Effective mass along ∇x from the ground state's density, in a tetragonal lattice with space group P4₂/mmc

In the infinite continuum, H = −∇² + (∇²√ρ)/√ρ has ground state √ρ, where

ρ = 1 + 0.2 C₁ + 0.4 C₂
C₁ = cos x cos z − cos y cos z
C₂ = cos x cos 2z + cos y cos 2z

The coordinates are the phases of the reciprocal basis vectors, in which ∇² = ∂x² + ∂y² + 0.25∂z². For small k along ∇x the lowest band is φ|k|². Bound φ = m/m*, which is also a mean-field condensate's superfluid fraction at this density.

Bounds are rounded outwards (lower ones down, upper ones up). Percentages come from the printed numbers.

For periodic u, the state √ρ exp(iκ(x + u)) has energy κ²J, where J = ⟨ρ|∇(x + u)|²⟩ is a mean over the cell. The best u is exact to order κ², so φ = min J. Subdividing the cell proves 0.19 ≤ ρ ≤ 1.81, so φ ≥ 0.19. By Cauchy–Schwarz, any conserved current also gives a lower bound. A uniform one gives φ ≥ 1/⟨1/ρ⟩ ≥ 0.87, and straight streamlines (Leggett) the mean of each line's harmonic mean, φ ≥ 0.94. At fixed x, ρ averages to 1, so no u(x) improves on φ ≤ 1.

Any u has a residual r = ∇·ρ∇(x + u), and correcting it would lower J by exactly ⟨r (−∇·ρ∇)⁻¹ r⟩. Replacing ρ there by its extremes puts the minimum between J − R/0.19 and J − R/1.81, where R = ⟨r (−∇²)⁻¹ r⟩. These twelve waves are needed, with −∇²f = tf:

wave | t | mean square
f₁ = sin x cos z | 1.25 | 1/4
f₂ = sin x cos 2z | 2 | 1/4
f₃ = sin x cos y | 2 | 1/4
f₄ = sin x cos y cos z | 2.25 | 1/8
f₅ = sin x cos y cos 2z | 3 | 1/8
f₆ = sin 2x | 4 | 1/2
f₇ = sin 2x cos z | 4.25 | 1/4
f₈ = sin x cos y cos 3z | 4.25 | 1/8
f₉ = sin 2x cos 2z | 5 | 1/4
f₁₀ = sin x cos y cos 4z | 6 | 1/8
f₁₁ = sin 2x cos 3z | 6.25 | 1/4
f₁₂ = sin 2x cos 4z | 8 | 1/4

∇x·∇C₁ = −f₁ and ∇x·∇C₂ = −f₂. So u = 0 has r = −0.2 f₁ − 0.4 f₂ and R = 0.2²×(1/4)/1.25 + 0.4²×(1/4)/2 ≈ 0.02800, giving 0.852 ≤ φ ≤ 0.985, which gains nothing from below. Next vary u in f₁ and f₂.

−∇·(C₁∇f₁) = −(1/2) f₃ − (3/4) f₅ + (1/2) f₆ + (5/8) f₉
−∇·(C₂∇f₁) = (3/8) f₄ + (7/16) f₇ + (7/8) f₈ + (11/16) f₁₁
−∇·(C₁∇f₂) = −(3/4) f₄ + (5/8) f₇ − (5/4) f₈ + (7/8) f₁₁
−∇·(C₂∇f₂) = (1/2) f₃ + (1/2) f₆ + (3/2) f₁₀ + f₁₂

With coefficients c₁ and c₂, J = 1 + 0.1 c₁ + 0.2 c₂ + 0.3125 c₁² + 0.5 c₂². Near its minimum, u = −0.16 f₁ − 0.2 f₂ has J ≈ 0.97200 and
r = 0.024 f₃ − 0.006 f₄ − 0.024 f₅ + 0.056 f₆ + 0.053 f₇ + 0.006 f₈ + 0.02 f₉ + 0.12 f₁₀ + 0.079 f₁₁ + 0.08 f₁₂.
Then R ≈ 0.001426 (its largest parts being 27% from f₆, 21% from f₁₀ and 18% from f₁₁), so 0.9644 ≤ φ ≤ 0.9713. The best u has the symmetry of ∇x·∇ρ, and all such waves up to a cutoff give:

symmetrized waves in u | J ≤ | φ ≥ | φ ≤ | width/(1 − φ) | time
4 with t ≤ 2 | 0.9720 | 0.9647 | 0.9712 | 22% | 4 ms
10 with t ≤ 4.25 | 0.9714 | 0.9668 | 0.9709 | 14% | 11 ms
23 with t ≤ 7.25 | 0.9707 | 0.9690 | 0.9706 | 5.4% | 1 ms
53 with t ≤ 13 | 0.97035 | 0.97012 | 0.97033 | 0.71% | 5 ms
122 with t ≤ 22.25 | 0.970292 | 0.970273 | 0.970290 | 0.057% | 20 ms
270 with t ≤ 39.25 | 0.9702863 | 0.9702850 | 0.9702862 | 0.0040% | 25 ms
590 with t ≤ 66 | 0.97028589 | 0.97028583 | 0.97028588 | 0.00017% | 0.1 s

So 1.03062408 ≤ m*/m ≤ 1.03062415. Second order in ρ − 1 gives 1 − 0.02800, which is provably too high, by about 5.8% of 1 − φ. Along ∇z, φ lies in [0.9526, 0.9527], so that direction is heavier.

Changing the modulation gives:

ρ | second order | certified φ
1 + 0.1 C₁ + 0.2 C₂ | 0.9930 | [0.9929, 0.9930]
1 + 0.4 C₂ | 0.9800 | [0.9789, 0.9790]
1 + 0.2 C₁ | 0.9920 | [0.9918, 0.9919]